Inner projections for two anyons with statistics parameter 1/4 in a trap, with inverse-quartic repulsion

Two anyons in a plane gain the phase exp(iπα), α = 1/4, on exchange, and their wavefunction vanishes at contact. They have H = ½(p₁² + p₂² + r₁² + r₂²) + V in oscillator units, with V = 10/r⁴ at distance r. E is the lowest level with relative angular momentum α and an unexcited centre of mass.

Bounds are rounded outwards (lower ones down, upper ones up). Gaps come from the printed numbers.

Write the state as f(r) times the free r^(1/4) exp(−r²/4). On f, H = 9/4 + K + V, and means ⟨…⟩ have the weight r^(3/2) exp(−r²/2). Here Krᵏ = k rᵏ − k(k + 1/2) rᵏ⁻², so Kr = −(3/2)/r + r and Kr² = −5 + 2r². Its levels are 0, 2, 4, … ⟨Krᵏ⟩ = 0 and ⟨r⟩ = μ = √2 Γ(7/4)/Γ(5/4) ≈ 1.433966 give ⟨r⁻¹⟩ = (2/3)μ, ⟨r²⟩ = 5/2, ⟨r³⟩ = (7/2)μ, ⟨r⁴⟩ = 45/4, ⟨r⁵⟩ = (77/4)μ, ⟨r⁶⟩ = 585/8, ⟨r⁷⟩ = (1155/8)μ and ⟨r⁸⟩ = 9945/16.

Schwarz's inequality gives V ≥ |g⟩⟨g|/⟨g²/V⟩ for any g. Choosing g = (K − ε)f makes this weaker repulsion solvable: it lifts as many of K's levels above ε as the quadratic form G = ⟨fg⟩ + ⟨g²/V⟩ has negative directions. Try f = 1, with Kf = 0 and 1/V = r⁴/10:
⟨r⁴f²⟩ = ⟨r⁴⟩ = 45/4.
So G = (9/8)ε² − ε, negative from 0 to 0.889. Hence E − 9/4 ≥ 0.888.

At ε = 1.544, one level must be lifted:
f = 1 − 1.2r − 1.3r²
g = 1.8/r + 4.956 + 0.6528r − 0.5928r²
⟨fg⟩ ≈ ⟨1.8/r + 2.796 − 7.6344r − 7.81896r² − 0.13728r³ + 0.77064r⁴⟩ ≈ −17.997
⟨g²/V⟩ ≈ ⟨0.324r² + 1.78416r³ + 2.6912r⁴ + 0.433647r⁵ − 0.544969r⁶ − 0.077396r⁷ + 0.0351412r⁸⟩ ≈ 17.979.
G ≈ −0.018 < 0, so E − 9/4 ≥ 1.544. Bazley's projection on 1, 2, 4, 8 and 16 of K's eigenfunctions gives 0.888, 1.525, 1.587, 1.592 and 1.6033.

Building f from the first n of 1, r, r², …, with Rayleigh–Ritz in r, r², r³, …, encloses E − 9/4. Gaps are relative to V's shift of this level, about 1.61.
n | lower | upper | gap | time
2 | 1.32 | 1.70 | 24% | 9 ms
3 | 1.54 | 1.67 | 8.1% | 10 ms
4 | 1.595 | 1.622 | 1.7% | 10 ms
6 | 1.6025 | 1.6080 | 0.34% | 20 ms
8 | 1.6046 | 1.6069 | 0.14% | 30 ms
12 | 1.60569 | 1.60586 | 0.011% | 50 ms
16 | 1.605778 | 1.605795 | 0.0011% | 0.11 s
24 | 1.60578616 | 1.60578671 | 3.4×10⁻⁵% | 0.25 s
So 3.85578616 ≤ E ≤ 3.85578671.